The order of 2 forms of CH₂N⁺, by two-sided energy bounds

A. H₂NC⁺ is planar (yz), with N–C in that order along the twofold axis z. It has N–H = 1.05 Å, N–C = 1.24 Å and ∠HNC = 121°. Its state is the lowest ¹A₁ in C₂v, from 3a₁² 4a₁² 1b₂² 1b₁² 5a₁².
B. HCNH⁺ is linear, in the order H–C–N–H′ along z. It has C–H = 1.10 Å, C–N = 1.14 Å and N–H′ = 1.03 Å. Its state is the lowest ¹A₁ in C₂v, from 3σ² 4σ² 5σ² 1π⁴.

At each geometry Ĥ is the Coulomb Hamiltonian of 10 electrons (4 more are frozen) in 10 orbitals: the highest occupied orbitals of restricted Hartree–Fock in cc-pVTZ, and the virtual combinations that complete the STO-3G space by largest overlap. Its rounded integrals define a finite-basis problem, not the continuum one. Bound the energy differences, in mEh, from k Lanczos steps on each Hartree–Fock (HF) determinant. Bounds are rounded outwards. Widths are taken from the printed bounds; other table entries, intermediate steps and diagnostics use unrounded values.

As exceptions, Ritz differences, bounds on differences and percentages based on them come from bounds that are already rounded. The percentage after “at least” is rounded down.

Count each spectrum from its own HF energy (−93.129 Eh for A), so that the first Lanczos element is a₁ = 0. Later diagonal elements are a_k, and off-diagonal ones b_k. β is the second level rounded down, proved by an untimed Cholesky factorization of the whole matrix with its lowest state lifted. Percentages are the largest uncertified weights of excitations.
form | HF energy | states | second level | β | largest part of b₁² | b₁ | a₂ | b₂
A | 0 | 5072 | 54% 1b₁ → 2b₁ | 290 | 7.6% 4a₁ 1b₁ → 2b₁ 7a₁ | 482.61 | 2280.21 | 1090.75
B | −65.14658 | 5180 | 94% 1π → 2π | 258 | 30% 1π² → 2π² | 562.81 | 2465.41 | 1241.49

The lowest Ritz value U is an upper bound, and Temple's U − σ²/(β − U) a lower one. Lehmann's, the best from the same moments, is the lowest level after adding the diagonal element that makes β an eigenvalue. Take k = 2. For B, U = 2465.41/2 − √(2465.41²/4 + 562.81²) ≈ −122.40, with the residual σ = 1241.49×122.40/√(562.81² + 122.40²) = 263.83, so Temple gives −122.40 − 263.83²/380.40 ≈ −305.4. Lehmann's extra element is 258 + 1241.49²/(2465.41 − 258 + 562.81²/258) = 706.7, which gives −272.3. For A, U = 2280.21/2 − √(2280.21²/4 + 482.61²) ≈ −97.94, with the residual σ = 1090.75×97.94/√(482.61² + 97.94²) = 216.93, so Temple gives −97.94 − 216.93²/387.94 ≈ −219.3. Lehmann's extra element is 290 + 1090.75²/(2280.21 − 290 + 482.61²/290) = 715.9, which gives −198.0.

To enclose the difference between A and B (uncertified, 93.61), start from that of the HF energies, add a bound on the first one's correlation energy, and subtract the opposite bound on the second's. The correlation energies shown use Lehmann's bound:
k | ms | correlation, B | correlation, A | Ritz difference (no bound) | Temple | Lehmann | width/difference
1 | 82 | [−1227.8, 0] | [−803.2, 0] | 65.1 | [−738.1, 1293.0] | [−738.1, 1293.0] | 22
2 | 180 | [−272.3, −122.4] | [−198.0, −97.9] | 89.6 | [−31.8, 272.7] | [−10.5, 239.6] | 2.7
3 | 270 | [−182.4, −143.4] | [−144.1, −113.3] | 95.25 | [46.3, 152.1] | [64.4, 134.3] | 0.75
4 | 350 | [−162.8, −149.6] | [−132.1, −119.5] | 95.25 | [69.3, 117.3] | [82.6, 108.5] | 0.28
6 | 480 | [−154.6, −152.6] | [−126.2, −123.5] | 94.25 | [87.3, 98.0] | [91.5, 96.3] | 0.051
8 | 610 | [−153.56, −153.20] | [−125.08, −124.52] | 93.83 | [92.26, 94.65] | [93.26, 94.19] | 0.0099
10 | 750 | [−153.390, −153.315] | [−124.92, −124.80] | 93.66 | [93.231, 93.840] | [93.541, 93.737] | 0.0021

Against the uncertified −153.34 and −124.88, the printed upper bounds at k = 4 are off by 3.74 and 5.38, which cancel to 1.64 in their difference. In the enclosure they add, along with Lehmann's 9.46 and 7.22, to 25.8 before its own rounding. The first row to prove that A lies above B is k = 3. Correlation within this space raises the difference by at least 43%.

form | largest weights (uncertified) | correlation, k = 10 | above B | kJ/mol | CCSD(T), kJ/mol
A | 91% RHF and 1.6% 5a₁² → 2b₂² | [−124.92, −124.80] | [93.541, 93.737] | [245.59, 246.11] | 213.7
B | 91% RHF and 4.7% 1π² → 2π² | [−153.390, −153.315] | 0 | 0 | 0

No other symmetry of the same spin in this space falls below these bounds. The last column, uncertified, correlates the valence electrons in all of cc-pVTZ. It puts A 13% below the middle of its interval, an effect of the small space that the bounds do not cover.